Zero-point energy of AuH₂⁻ with the exact kinetic energy

In AuH₂⁻, let ρ₁ and ρ₂ be the vectors from the central Au to the two H atoms, in units of 1.667 Å, and θ the angle between them. Put uᵢ = 1/|ρᵢ|, zᵢ = 1 − uᵢ and d = cos θ + 1. With the commonest isotopes and the centre of mass removed, in cm⁻¹,

H = −6.019(∇₁² + ∇₂²) − (0.1755∇₁ + 0.1755∇₂)² + V₁ + V₂ + 6.019(u₁² + u₂²)(1840d − 160d²) + W,
Vᵢ = 130000zᵢ² − 87000zᵢ³ + 500000zᵢ⁶,
W = 47000z₁z₂.

The potential was fitted to B3LYP/def2-TZVPPD gradients near equilibrium, except for the sixth powers, which were added to keep each Vᵢ above most of its quadratic term. The rounded numbers define H. Bound the lowest of its levels E₀ ≤ E₁ ≤ … with zero angular momentum and no exchange symmetry imposed. All claims are about this model, not about experiment.

Bounds, including any figure marked "at least", are rounded outwards (lower ones down, upper ones up), and the coefficients of inequalities in the safe direction. Gaps and percentages come from the printed bounds.

Three steps lead to a solvable operator below H. The term with the sum of gradients is the central Au atom's kinetic energy, which is nonnegative and is dropped. By Sturm's theorem Vᵢ ≥ 107000zᵢ². And completing squares, 47000z₁z₂ ≥ −23500(z₁² + z₂²).

At zero angular momentum ψ depends only on the lengths ρᵢ and on c = cos θ, and on ρ₁ρ₂ψ each −∇ᵢ² acts as −∂²/∂ρᵢ² + uᵢ²L², with L² = −∂_c(1 − c²)∂_c. What is left therefore separates, since both bonds see the same angular operator L² + 1840d − 160d². Its lowest levels λ are at least 60.07 and 179.87, as found in Legendre polynomials with the potential among high degrees replaced by its minimum.

Each bond is then a Kratzer problem k(−∂²/∂ρ² + λu²) + Dz², with levels D(1 − g/n²) for g = D/k and n = v + ½ + √(g + λ + ¼), v = 0, 1, …. For Au–H, k = 6.019 and D = 107000 − 23500 = 83500, so g ≈ 13872.7 and the lowest has n − √g ≈ 0.755787 and an energy of at least 1061.37. Adding the two bonds' energies at the same λ, for quanta (v₁, v₂, angular), gives E₀ ≥ 2122.74 from (0, 0, 0), E₁ ≥ 3496.26 from (0, 1, 0), E₂ ≥ 3496.26 from (1, 0, 0) and E₃ ≥ 3522.42 from (0, 0, 1) (100 ms).

That bound on E₀ is 349 under the best upper bound below, or 14% of E₀. In the best trial state below (uncertified), the central atom's kinetic energy accounts for 8 of it, the lowered stretching curves for 149 and the cross terms for 156; the other 36 is gained by relaxing the state.

Now take ρ₁^147.9 exp(−147ρ₁) ρ₂^147.9 exp(−147ρ₂) (1 − cos θ)^60 times a polynomial in ρ₁, ρ₂ and cos θ. All integrals are rational multiples of its norm (3.3 s). The Ritz energy ε is an upper bound, and with E₁ ≥ 3496.26 and the variance σ², Temple's lower bound is ε − σ²/(3496.26 − ε), provided that the denominator is positive.

degree | functions | ε | σ² | Temple's bound | gap/E₀
0 | 1 | 2482 | 31320 | 2450 | 1.3%
2 | 10 | 2472.9 | 3940 | 2468.9 | 0.16%
4 | 35 | 2472.177 | 102.0 | 2472.077 | 0.0040%
6 | 84 | 2472.1657 | 1.748 | 2472.1639 | 7.3×10⁻⁵%
8 | 165 | 2472.16553 | 0.04123 | 2472.16548 | 2.0×10⁻⁶%
10 | 286 | 2472.16552 | 0.001599 | 2472.16551 | 4.0×10⁻⁷%

So 2472.16551 ≤ E₀ ≤ 2472.16552 for AuH₂⁻. The harmonic frequencies of this H are 1922.4, 1609.5, 734.0 and 734.0, and half their sum, 2499.95, is too high by at least 27. The best state has ⟨zᵢ⟩ = 0.0110 and ⟨d⟩ = 0.017, uncertified.

Gaps and ratios use the printed bounds unless stated. Intermediate decimals and uncertified values are each rounded from full precision, but the half sum and the gain from relaxing use the printed ones. The final lower bound is the row of degree 10.